Two electrons and a fixed charge of −0.5 in a trap, lowest ³Pᵉ state: a lower bound from the local energy, built term by term

Electrons 1 and 2 move around a fixed centre of charge −0.5. Their distances from it are a and b, and from each other u, and ∇ acts on the coordinates of both. A harmonic trap of frequency 2 pulls both towards the centre. E is the lowest level with orbital angular momentum 1 and even parity. In atomic units
  H = −∇²/2 + V, with V = 1/(2a) + 1/(2b) + 1/u + 2a² + 2b².
A large variational calculation gives E ≈ 11.76109 (computed). The task is to prove a lower bound without a basis set.

The configurations are |a − b| ≤ u ≤ a + b. The cosines of the triangle's angles at 1, 2 and the centre are c₁ = (a² + u² − b²)/(2au), c₂ = (b² + u² − a²)/(2bu) and c = (a² + b² − u²)/(2ab). The Cartesian coordinates x₁, y₁, x₂, y₂ are measured from the centre. The lowest state with angular momentum 0 about the z axis is unique and has no nodes beyond those that its symmetry forces, so it is χ times a function of a, b and u that is symmetric in a and b, where χ = x₁y₂ − y₁x₂. As ∇²χ = 0, ∇²(χf) = χΔf, where Δf = ∇²f + 2∇χ·∇f/χ. Then
  |∇a|² = 1, |∇b|² = 1, |∇u|² = 2, ∇a·∇b = 0, ∇a·∇u = c₁, ∇b·∇u = c₂, Δa = 4/a, Δb = 4/b, Δu = 8/u.

The local energy of φ = χ exp(−S) is
  W = Hφ/φ = V + ΔS/2 − |∇S|²/2.
For any state ψ of this form, integration by parts gives ⟨ψ|H − W|ψ⟩ = ∫|∇ψ − ψ∇φ/φ|²/2 ≥ 0, so E ≥ inf W (Barta's inequality). Here S must be finite inside the region. It may have cusps, but no kink across a surface, which would add a delta function to W. W is concave in the coefficients of S, so optimizing them is a convex problem with one constraint for each configuration, and only a few constraints are active. Adding a multiple of f to S changes W at the rate Δf/2 − ∇S·∇f. It can raise the best bound by at most its coefficient times the sum of these rates, weighted by the active constraints' Lagrange multipliers. Limits are for ε → 0⁺. Where W diverges, the constraint is that its leading coefficient is not negative, and the rates are those of that coefficient. The rates use the printed coefficients. Multipliers and optimized values are only computed. The multipliers add up to 1, apart from those where W diverges, and negligible ones are left out. “Proved” means that W ≥ the bound, with its denominators cleared, was verified rigorously for all configurations by Bernstein subdivision. Proved bounds are rounded down, and the gaps and their percentages come from the bounds and E as printed.

Start with S = α(a + b) + βu + γ(a² + b²), for which
  W = (4α + 1)/(2a) + (4α + 1)/(2b) + (4β + 1)/u + 10γ − β² + 2a² + 2b² − (α + 2γa)²/2 − (α + 2γb)²/2 − βc₁(α + 2γa) − βc₂(α + 2γb).
With γ = 1, β = −0.12 and α = −0.12, E ≥ 11.656 is proved, which leaves a gap of 0.11 to the computed E.
At the optimum, the active constraints are:
  (1) a = 1.05, b = 1.05, u = 1.52 (93° apart as seen from the centre): multiplier 1
  (2) a = 2/ε, b = 1/ε, u = 1/ε (both far away, in line on the same side of the centre): ε²W → 10 − 10γ², multiplier 0.1
Constraint (1) lies on a = b, where
  W = −β²(4b² − u²)/(4b²) + (4α + 1)/b + (4β + 1)/u + 10γ + 4b² − (α + 0.5βu/b + 2γb)².

Each new term comes from a scan of simple ones, with constants sized from the variational wave function. Every candidate in turn is added, with all the coefficients roughly optimized, and one is picked by how much of the gap it closes, with a penalty for a long Δf. The other candidates shown are sampled afterwards, favouring those that gain, but leaving out any that beat it or nearly tie. Pairs of the candidates shown are tried too, though some may be skipped. A pair is kept only if it looks clearly better than those tried that include the term picked and have no tiny coefficient. The search also tries dropping a term that it added earlier, or changing any constant in it. These tries are reported only when they are adopted.

Round 1. About 120 candidates are tried for a term δf, including these:
  f = ln(3 + a + b + u), Δf = 4/(a(3 + a + b + u)) + 4/(b(3 + a + b + u)) + 8/(u(3 + a + b + u)) − 2(2 + c₁ + c₂)/(3 + a + b + u)².
  f = (a − b)², Δf = 20 − 8a/b − 8b/a.
  f = (b − u)/(3 + a) + (a − u)/(3 + b), Δf = 4/(b(3 + a)) − 8/(u(3 + a)) − 4(b − u)/(a(3 + a)²) + 2c₁/(3 + a)² + 2(b − u)/(3 + a)³ + 4/(a(3 + b)) − 8/(u(3 + b)) − 4(a − u)/(b(3 + b)²) + 2c₂/(3 + b)² + 2(a − u)/(3 + b)³.
  f = (a − u)²/(3 + a + u)² + (b − u)²/(3 + b + u)².
  f = ln(20 + a² + b² + u²), Δf = 4(200 + 9a² + 9b² + 6u²)/(20 + a² + b² + u²)².
  f = ln(3 + a + u) + ln(3 + b + u), Δf = 4/(a(3 + a + u)) + 8/(u(3 + a + u)) − (3 + 2c₁)/(3 + a + u)² + 4/(b(3 + b + u)) + 8/(u(3 + b + u)) − (3 + 2c₂)/(3 + b + u)².
One more from the sample is left out, because its weighted sum of rates is unreliable.
With all the coefficients optimized again:
  f | rates at (1), (2) | weighted sum | best δ | bound
  ln(3 + a + b + u) | −0.074, 0 | −0.074 | −0.70 | 11.712
  (a − b)² | 2, −4 | 1.6 | no gain (meaning under about 1% of what is left to gain)
  (b − u)/(3 + a) + (a − u)/(3 + b) | 0.078, 0 | 0.078 | 0.44 | 11.689
  (a − u)²/(3 + a + u)² + (b − u)²/(3 + b + u)² | 0.084, 0 | 0.084 | 0.22 | 11.675
  ln(20 + a² + b² + u²) | 0.13, 0 | 0.13 | 0.58 | 11.724
  ln(3 + a + u) + ln(3 + b + u) | −0.14, 0 | −0.14 | −0.42 | 11.717
Keep ln(20 + a² + b² + u²), so that S = α(a + b) + βu + γ(a² + b²) + δ ln(20 + a² + b² + u²).
With δ = 0.6, γ = 1, β = −0.205 and α = −0.175, E ≥ 11.724 is proved, which leaves a gap of 0.037.
At the optimum, the active constraints are:
  (1) a = 0.92, b = 0.91, u = 1.83 (in line on opposite sides of the centre): multiplier 0.74
  (2) a = 2.1, b = 1.17, u = 0.93 (in line on the same side of the centre): multiplier 0.23
  (3) a = 1.2, b = 1.2, u = 1 (49° apart as seen from the centre): multiplier 0.03
  (4) a = 2/ε, b = 1/ε, u = 1/ε (both far away, in line on the same side of the centre): ε²W → 10 − 10γ², multiplier 0.013

Round 2. About 120 candidates are tried for a term ηf, including these:
  f = (a − b)²/(5 + u), Δf = 8(a − b)/(a(5 + u)) − 8(a − b)/(b(5 + u)) + 4/(5 + u) − 8(a − b)²/(u(5 + u)²) + 4(a − b)(c₂ − c₁)/(5 + u)² + 4(a − b)²/(5 + u)³.
  f = au/(a + u) + bu/(b + u).
  f = u²/(2 + a + b)², Δf = 20/(2 + a + b)² − 8u²/(a(2 + a + b)³) − 8u²/(b(2 + a + b)³) − 8u(c₁ + c₂)/(2 + a + b)³ + 12u²/(2 + a + b)⁴.
  f = ab/(1 + a + b + u), Δf = 4a/(b(1 + a + b + u)) + 4b/(a(1 + a + b + u)) − 2a(3 + c₂)/(1 + a + b + u)² − 8ab/(u(1 + a + b + u)²) − 2b(3 + c₁)/(1 + a + b + u)² + 4ab(2 + c₁ + c₂)/(1 + a + b + u)³.
With all the coefficients optimized again:
  f | rates at (1), (2), (3), (4) | weighted sum | best η | bound
  (a − b)²/(5 + u) | 0.29, −0.56, 0.33, 0 | 0.096 | 0.0090 | 11.725
  au/(a + u) + bu/(b + u) | 0.16, 0.91, 0.66, 0 | 0.35 | 0.047 | 11.732
  u²/(2 + a + b)² | −0.42, 0.30, 0.35, 0 | −0.23 | −0.17 | 11.743
  ab/(1 + a + b + u) | 0.13, −0.88, −0.48, 0 | −0.12 | −0.039 | 11.728
Keep u²/(2 + a + b)², so that S = α(a + b) + βu + γ(a² + b²) + δ ln(20 + a² + b² + u²) + ηu²/(2 + a + b)².
With η = −0.17, δ = 0.87, γ = 0.993, β = −0.204 and α = −0.194, E ≥ 11.7425 is proved, which leaves a gap of 0.019.
At the optimum, the active constraints are:
  (1) a = 0.87, b = 0.87, u = 1.08 (77° apart as seen from the centre): multiplier 0.39
  (2) a = 1.2, b = 1.11, u = 2.23 (150° apart as seen from the centre): multiplier 0.35
  (3) a = 2.02, b = 0.71, u = 1.47 (32° apart as seen from the centre): multiplier 0.26

Round 3. About 110 candidates are tried for a term ζf, including these:
  f = ln(1 + a²) + ln(1 + b²), Δf = 10/(1 + a²) − 4a²/(1 + a²)² + 10/(1 + b²) − 4b²/(1 + b²)².
  f = (a − b)².
  f = (a − b)²/(2 + u), Δf = 8(a − b)/(a(2 + u)) − 8(a − b)/(b(2 + u)) + 4/(2 + u) − 8(a − b)²/(u(2 + u)²) + 4(a − b)(c₂ − c₁)/(2 + u)² + 4(a − b)²/(2 + u)³.
  f = ln(1 + a + u) + ln(1 + b + u), Δf = 4/(a(1 + a + u)) + 8/(u(1 + a + u)) − (3 + 2c₁)/(1 + a + u)² + 4/(b(1 + b + u)) + 8/(u(1 + b + u)) − (3 + 2c₂)/(1 + b + u)².
  f = 1/(2 + a + b), Δf = −4/(a(2 + a + b)²) − 4/(b(2 + a + b)²) + 4/(2 + a + b)³.
With all the coefficients optimized again:
  f | rates at (1), (2), (3) | weighted sum | best ζ | bound
  ln(1 + a²) + ln(1 + b²) | 1.7, −0.83, −0.78 | 0.17 | 0.041 | 11.7493
  (a − b)² | 2, 1.9, −9.3 | −0.97 | −0.0031 | 11.7449
  (a − b)²/(2 + u) | 0.65, 0.46, −2.9 | −0.34 | −0.013 | 11.7457
  ln(1 + a + u) + ln(1 + b + u) | 1.40, −1.44, −0.366 | −0.053 | −0.045 | 11.7448
  1/(2 + a + b) | −0.074, 0.064, 0.081 | 0.015 | 0.23 | 11.7452
Keep ln(1 + a²) + ln(1 + b²), so that S = α(a + b) + βu + γ(a² + b²) + δ ln(20 + a² + b² + u²) + ηu²/(2 + a + b)² + ζ(ln(1 + a²) + ln(1 + b²)).
With ζ = 0.04, η = −0.12, δ = 0.81, γ = 0.9998, β = −0.2066 and α = −0.242, E ≥ 11.749 is proved, which leaves a gap of 0.012.

So far, S = −0.242(a + b) − 0.2066u + 0.9998(a² + b²) + 0.81 ln(20 + a² + b² + u²) − 0.12u²/(2 + a + b)² + 0.04(ln(1 + a²) + ln(1 + b²))
gives E ≥ 11.749. The gap is 12% of the first one. Optimized, all the terms give 11.7493, and leaving out one that was added earlier would give:
  without ln(20 + a² + b² + u²): 11.666
  without u²/(2 + a + b)²: 11.727

The search went further. Those steps are left out, as each gained little or was not proved, but they did lead to a better bound. The best one proved is E ≥ 11.7503, which leaves a gap of 0.011, and comes from
  S = −0.242(a + b) − 0.2182u + a² + b² + 0.85 ln(20 + a² + b² + u²) − 0.06u²/(2 + a + b)² + 0.04(ln(1 + a²) + ln(1 + b²)) − 0.04((b − u)²/(3 + a)² + (a − u)²/(3 + b)²).